Rotating before bounding: a multi-spin Ising model in a transverse field on a square with a triangular roof

Each site has a spin ½ with Pauli matrices X, Y, Z, and a string is a product of these. Enclose the lowest eigenvalue E₀ of
  (a) H = Z₁Z₂Z₃Z₄ + 4Z₁Z₂Z₅ − X₁ − X₂ − X₃ − X₄ − X₅
  (b) H = 2Z₁Z₂Z₃Z₄ + 2Z₁Z₂Z₅ − 3X₁ − 3X₂ − 3X₃ − 3X₄ − 3X₅

Bounds, including intermediate ones, are rounded outwards (lower ones down, upper ones up). Percentages come from the rounded numbers as printed.

(a) A sum Σ aP of mutually anticommuting strings squares to Σ a², so it is at least −√(Σ a²). Splitting the terms into such groups,
  −X₄ + Z₁Z₂Z₃Z₄ ≥ −√(1 + 1) = −√2
  −X₅ + 4Z₁Z₂Z₅ ≥ −√(1 + 16) = −√17
  −X₁ − X₂ − X₃ ≥ −3 (term by term)
and E₀ ≥ −3 − √2 − √17 ≥ −8.5374.

A unitary U = exp(iθG/2) keeps the spectrum but changes this bound, so G and θ can be chosen to improve it. A string P that anticommutes with G becomes U†PU = cP + i·sPG, where c = cos θ and s = sin θ. G = Z₁Z₂Y₅ with c = 0.96, s = 0.28 sends
  4Z₁Z₂Z₅ → 3.84Z₁Z₂Z₅ + 1.12X₅, −X₁ → −0.96X₁ − 0.28Y₁Z₂Y₅, −X₂ → −0.96X₂ − 0.28Z₁Y₂Y₅, −X₅ → −0.96X₅ + 0.28Z₁Z₂Z₅
and gives H′ = Z₁Z₂Z₃Z₄ + 4.12Z₁Z₂Z₅ + 0.16X₅ − 0.96X₁ − 0.28Y₁Z₂Y₅ − 0.96X₂ − 0.28Z₁Y₂Y₅ − X₃ − X₄.
G = Y₁Z₂Z₅ with c = 0.96, s = 0.28 sends
  Z₁Z₂Z₃Z₄ → 0.96Z₁Z₂Z₃Z₄ + 0.28X₁Z₃Z₄Z₅, 4.12Z₁Z₂Z₅ → 3.9552Z₁Z₂Z₅ + 1.1536X₁, 0.16X₅ → 0.1536X₅ + 0.0448Y₁Z₂Y₅, −0.96X₁ → −0.9216X₁ + 0.2688Z₁Z₂Z₅, −0.28Y₁Z₂Y₅ → −0.2688Y₁Z₂Y₅ + 0.0784X₅, −0.96X₂ → −0.9216X₂ − 0.2688Y₁Y₂Z₅, −0.28Z₁Y₂Y₅ → −0.2688Z₁Y₂Y₅ + 0.0784X₁X₂X₅
and gives H″ = 0.96Z₁Z₂Z₃Z₄ + 0.28X₁Z₃Z₄Z₅ + 4.224Z₁Z₂Z₅ + 0.232X₁ + 0.232X₅ − 0.224Y₁Z₂Y₅ − 0.9216X₂ − 0.2688Y₁Y₂Z₅ − 0.2688Z₁Y₂Y₅ + 0.0784X₁X₂X₅ − X₃ − X₄.

Grouping again,
  0.232X₁ − 0.2688Y₁Y₂Z₅ ≥ −0.356
  −0.9216X₂ + 4.224Z₁Z₂Z₅ ≥ −4.324
  −X₃ ≥ −1
  −X₄ + 0.96Z₁Z₂Z₃Z₄ + 0.28X₁Z₃Z₄Z₅ ≥ −1.415
  0.232X₅ − 0.2688Z₁Y₂Y₅ ≥ −0.356
  0.0784X₁X₂X₅ − 0.224Y₁Z₂Y₅ ≥ −0.238
so E₀ ≥ −7.689.

For an upper bound, use the original H and start from the state with X₁ = X₂ = X₃ = X₄ = X₅ = 1. Apply U in turn for
  G = Z₁Z₂Y₅, c₁ = 3/5, s₁ = −4/5
  G = Z₁Z₂Z₃Y₄, c₂ = 24/25, s₂ = −7/25
Only products of the fixed strings have nonzero means in the starting state, so ⟨Z₁Z₂Z₃Z₄⟩ = s₂ = −7/25, ⟨Z₁Z₂Z₅⟩ = s₁ = −4/5, ⟨X₁⟩ = ⟨X₂⟩ = c₁c₂ = 72/125, ⟨X₃⟩ = ⟨X₄⟩ = c₂ = 24/25, ⟨X₅⟩ = c₁ = 3/5. This gives ⟨H⟩ = −7/25 + 4·(−4/5) − 72/125 − 72/125 − 24/25 − 24/25 − 3/5 = −7.152.

Hence −7.689 ≤ E₀ ≤ −7.152, a gap of 7.5% of the trial energy's depth below the spectrum's mean (at 0). Numerically (uncertified) E₀ ≈ −7.1755, so the lower bound has 96% of the slack.

(b) Grouping the terms,
  −3X₄ + 2Z₁Z₂Z₃Z₄ ≥ −√(9 + 4) = −√13
  −3X₅ + 2Z₁Z₂Z₅ ≥ −√(9 + 4) = −√13
  −3X₁ − 3X₂ − 3X₃ ≥ −9 (term by term)
and E₀ ≥ −9 − 2√13 ≥ −16.2112.

G = Z₁Z₂Y₅ with c = 0.6, s = −0.8 sends
  2Z₁Z₂Z₅ → 1.2Z₁Z₂Z₅ − 1.6X₅, −3X₁ → −1.8X₁ + 2.4Y₁Z₂Y₅, −3X₂ → −1.8X₂ + 2.4Z₁Y₂Y₅, −3X₅ → −1.8X₅ − 2.4Z₁Z₂Z₅
and gives H′ = 2Z₁Z₂Z₃Z₄ − 1.2Z₁Z₂Z₅ − 3.4X₅ − 1.8X₁ + 2.4Y₁Z₂Y₅ − 1.8X₂ + 2.4Z₁Y₂Y₅ − 3X₃ − 3X₄.
G = Z₁Z₂Y₃Z₄ with c = 0.6, s = −0.8 sends
  2Z₁Z₂Z₃Z₄ → 1.2Z₁Z₂Z₃Z₄ − 1.6X₃, −1.8X₁ → −1.08X₁ + 1.44Y₁Z₂Y₃Z₄, 2.4Y₁Z₂Y₅ → 1.44Y₁Z₂Y₅ + 1.92X₁Y₃Z₄Y₅, −1.8X₂ → −1.08X₂ + 1.44Z₁Y₂Y₃Z₄, 2.4Z₁Y₂Y₅ → 1.44Z₁Y₂Y₅ + 1.92X₂Y₃Z₄Y₅, −3X₃ → −1.8X₃ − 2.4Z₁Z₂Z₃Z₄, −3X₄ → −1.8X₄ + 2.4Z₁Z₂Y₃Y₄
and gives H″ = −1.2Z₁Z₂Z₃Z₄ − 3.4X₃ − 1.2Z₁Z₂Z₅ − 3.4X₅ − 1.08X₁ + 1.44Y₁Z₂Y₃Z₄ + 1.44Y₁Z₂Y₅ + 1.92X₁Y₃Z₄Y₅ − 1.08X₂ + 1.44Z₁Y₂Y₃Z₄ + 1.44Z₁Y₂Y₅ + 1.92X₂Y₃Z₄Y₅ − 1.8X₄ + 2.4Z₁Z₂Y₃Y₄.

Grouping again,
  −1.08X₁ − 1.2Z₁Z₂Z₃Z₄ + 1.44Y₁Z₂Y₅ ≥ −2.164
  −1.08X₂ + 1.44Y₁Z₂Y₃Z₄ − 1.2Z₁Z₂Z₅ ≥ −2.164
  −3.4X₃ + 1.44Z₁Y₂Y₃Z₄ + 1.92X₁Y₃Z₄Y₅ ≥ −4.162
  −1.8X₄ + 2.4Z₁Z₂Y₃Y₄ ≥ −3
  −3.4X₅ + 1.44Z₁Y₂Y₅ + 1.92X₂Y₃Z₄Y₅ ≥ −4.162
so E₀ ≥ −15.652.

For an upper bound, use the original H and start from the state with X₁ = X₂ = X₃ = X₄ = X₅ = 1. Apply U in turn for
  G = Z₁Z₂Y₅, c₁ = 40/41, s₁ = −9/41
  G = Z₁Z₂Z₃Y₄, c₂ = 40/41, s₂ = −9/41
Then ⟨Z₁Z₂Z₃Z₄⟩ = s₂ = −9/41, ⟨Z₁Z₂Z₅⟩ = s₁ = −9/41, ⟨X₁⟩ = ⟨X₂⟩ = c₁c₂ = 1600/1681, ⟨X₃⟩ = ⟨X₄⟩ = c₂ = 40/41, ⟨X₅⟩ = c₁ = 40/41. This gives ⟨H⟩ = 2·(−9/41) + 2·(−9/41) − 3·(1600/1681) − 3·(1600/1681) − 3·(40/41) − 3·(40/41) − 3·(40/41) ≤ −15.3694.

Hence −15.652 ≤ E₀ ≤ −15.3694, a gap of 1.8% of the trial energy's depth below the spectrum's mean (at 0). Numerically E₀ ≈ −15.3896, so the lower bound has 93% of the slack.